Contact forces on a line: energy bounds for AAAABC with masses 1 : 4 : 3

Particles on a continuous line, at zero total momentum, have H = Σpᵢ²/2mᵢ − Σgᵢⱼ δ(xᵢ − xⱼ), with ħ = 1, masses m_A = 1, m_B = 4 and m_C = 3, and couplings g_AA = 1, g_AB = 1, g_AC = 1 and g_BC = 3. Like particles are bosons. Bound the bottom E of the spectrum of AAAABC, and test its stability.

Bounds given as decimals are rounded outwards (lower ones down, upper ones up), and decimal values of ε down. Percentages come from the printed numbers.

Pairs. If the kinetic energy is shared out as Σaᵢⱼpᵢⱼ², with pᵢⱼ conjugate to xᵢ − xⱼ, each attractive pair contributes at least −g²/4a. With μ the reduced mass, the naive a = 1/(10μ) drops the pairs' overall motion, and Hall and Post's a = (mᵢ + mⱼ)/(2μΣm) does not. Their optimized version also mixes spectators' momenta into each pᵢⱼ (particles are numbered alphabetically). Percentages are gaps to the best upper bound, relative to its size.
The attractive pairs AA, AB, AC and BC get a = (1/5, 1/8, 2/15, 7/120) and E ≥ 6 × (−5/4) + 4 × (−2) + 4 × (−15/8) − 270/7 = −431/7 (198%), or a = (2/11, 25/88, 8/33, 49/264) and E ≥ 6 × (−11/8) + 4 × (−22/25) + 4 × (−33/32) − 594/49 ≥ −28.02 (36%). With p₁₂ = (p₁ − p₂)/2, p₁₅ = (p₁ − p₅)/2 − (27/89)(p₂ + p₃ + p₄) − (36/89)p₆, p₁₆ = (p₁ − p₆)/2 − (2/7)(p₂ + p₃ + p₄) − (5/13)p₅ and p₅₆ = (p₅ − p₆)/2 + (1/19)(p₁ + p₂ + p₃ + p₄), the shares can be a = (0.24801, 0.19766, 0.20152, 0.27372), rounded down, and E ≥ −24.29 (18%).

Orderings. Cut space into the orderings of the particles, and split each contact's g into shares y and y′ for the two orderings that meet there. In one ordering, give the particles numbers u that step up by y from left to right. Completing the squares |∂ᵢΨ + 2mᵢuᵢΨ|², with Σmu shifted to 0, absorbs those shares and leaves the energy ε = −2[Σmu² − (Σmu)²/Σm], so E ≥ min ε. One choice is y = g/2. Another is Barta's, 2mᵢuᵢ = −∂ᵢ ln ψ for ψ = exp(−Σκᵢⱼ|xᵢ − xⱼ|) with κ = μg, and then ε is ψ's local energy. Mirror images are counted together.
Here κ = 1/2 (AA), 4/5 (AB), 3/4 (AC) and 36/7 (BC).
ordering | ε for y = g/2 | 2mu from ψ | its ε
AAAABC | −313/11 | −61/20, −41/20, −21/20, −1/20, −68/35, 57/7 | −18.83
AAAACB | −361/11 | −61/20, −41/20, −21/20, −1/20, −15/7, 292/35 | −16.78
AAABAC | −148/11 | −61/20, −41/20, −21/20, −124/35, 31/20, 57/7 | −169/8
AAABCA | −289/11 | −61/20, −41/20, −21/20, −124/35, 93/14, 61/20 | −20.88
AAACAB | −166/11 | −61/20, −41/20, −21/20, −51/14, 29/20, 292/35 | −19.27
AAACBA | −313/11 | −61/20, −41/20, −21/20, −51/14, 236/35, 61/20 | −397/20
AABAAC | −163/11 | −61/20, −41/20, −36/7, 11/20, 31/20, 57/7 | −22.47
AABACA | −124/11 | −61/20, −41/20, −36/7, 11/20, 93/14, 61/20 | −22.22
AABCAA | −289/11 | −61/20, −41/20, −36/7, 36/7, 41/20, 61/20 | −21.22
AACAAB | −181/11 | −61/20, −41/20, −36/7, 9/20, 29/20, 292/35 | −21.02
AACABA | −130/11 | −61/20, −41/20, −36/7, 9/20, 236/35, 61/20 | −21.60
ABAAAC | −202/11 | −61/20, −236/35, −9/20, 11/20, 31/20, 57/7 | −1279/56
ABAACA | −157/11 | −61/20, −236/35, −9/20, 11/20, 93/14, 61/20 | −22.60
ACAAAB | −214/11 | −61/20, −93/14, −11/20, 9/20, 29/20, 292/35 | −22.01
BAAAAC | −265/11 | −292/35, −29/20, −9/20, 11/20, 31/20, 57/7 | −22.26
Halving is limited by AAAACB, where u = (0, 1/2, 1, 3/2, 2, 7/2) and E ≥ −2[129/2 − 23²/11] = −361/11 (59%). Barta's choice is limited by ABAAAC, and gives E ≥ −1279/56 (11%).

Best shares. Maximizing min ε, with y + y′ ≥ g at each contact, is a convex problem, whose solution is rounded here. The last column compares its multipliers with the orderings' probabilities in the best one-term trial state, each rounded so that they add up to 1.
ordering | y | ε | probability
AAAABC | 0.5, 0.5, 0.5, 0.006, 1.53 | −20.68 | 0.065 / 0.072
AAAACB | 0.5, 0.5, 0.5, −0.135, 1.47 | −20.69 | 0.059 / 0.067
AAABAC | 0.5, 0.5, 0.244, 0.994, 0.691 | −20.69 | 0.050 / 0.051
AAABCA | 0.5, 0.5, 0.171, 1.515, 0.309 | −20.68 | 0.141 / 0.138
AAACAB | 0.5, 0.5, 0.103, 1.135, 0.488 | −20.68 | 0.043 / 0.047
AAACBA | 0.5, 0.5, 0.008, 1.485, 0.512 | −20.69 | 0.135 / 0.136
AABAAC | 0.5, 0.469, 0.756, 0.5, 0.617 | −20.70 | 0.034 / 0.033
AABACA | 0.5, 0.405, 0.829, 0.843, 0.383 | −20.67 | 0.092 / 0.089
AABCAA | 0.5, 0.34, 1.5, 0.157, 0.5 | −20.69 | 0.171 / 0.164
AACAAB | 0.5, 0.318, 0.897, 0.5, 0.427 | −20.68 | 0.030 / 0.030
AACABA | 0.5, 0.239, 0.992, 0.66, 0.573 | −20.68 | 0.088 / 0.087
ABAAAC | 0.683, 0.531, 0.5, 0.5, 0.55 | −20.69 | 0.019 / 0.017
ABAACA | 0.628, 0.595, 0.5, 0.761, 0.45 | −20.68 | 0.049 / 0.047
ACAAAB | 0.516, 0.682, 0.5, 0.5, 0.372 | −20.68 | 0.017 / 0.016
BAAAAC | 0.317, 0.5, 0.5, 0.5, 0.484 | −20.69 | 0.007 / 0.006
So E ≥ −20.70, and with six decimals in y, E ≥ −20.681 (0.18%, 0.1 s).

Upper bounds. The state exp(−Σ c × gap between neighbours) is continuous if each rate c depends only on the two groups that the gap separates, and an ordering then has weight Π1/c, as does its mirror image.
Barta's ψ has c = 61/20 (A|AAABC), 292/35 (B|AAAAC), 57/7 (C|AAAAB), 51/10 (AA|AABC), 1371/140 (AB|AAAC), 1357/140 (AC|AAAB), 31/5 (BC|AAAA), 123/20 (AAA|ABC) and 717/70 (AAB|AAC), and the weighted mean of its unrounded ε gives E ≤ −20.58. Rates (3, 8.7, 8.1, 5.2, 9.8, 9.6, 6.8, 6.4, 10) give −20.620, and a sum of six such terms gives −20.644 (9.8 s).

Result. The same method bounds the fragments, whose energies are the break-up thresholds. For the whole cluster, −20.681 ≤ E ≤ −20.644. The thresholds obey E(AAABC) ≥ −15.471, E(AABC) + E(AA) ≥ −11.983, E(ABC) + E(AAA) ≥ −10.227 and E(AAAA) + E(BC) ≥ −10.215, and the rest are no lower than the last, so AAAABC is stable by at least 5.1.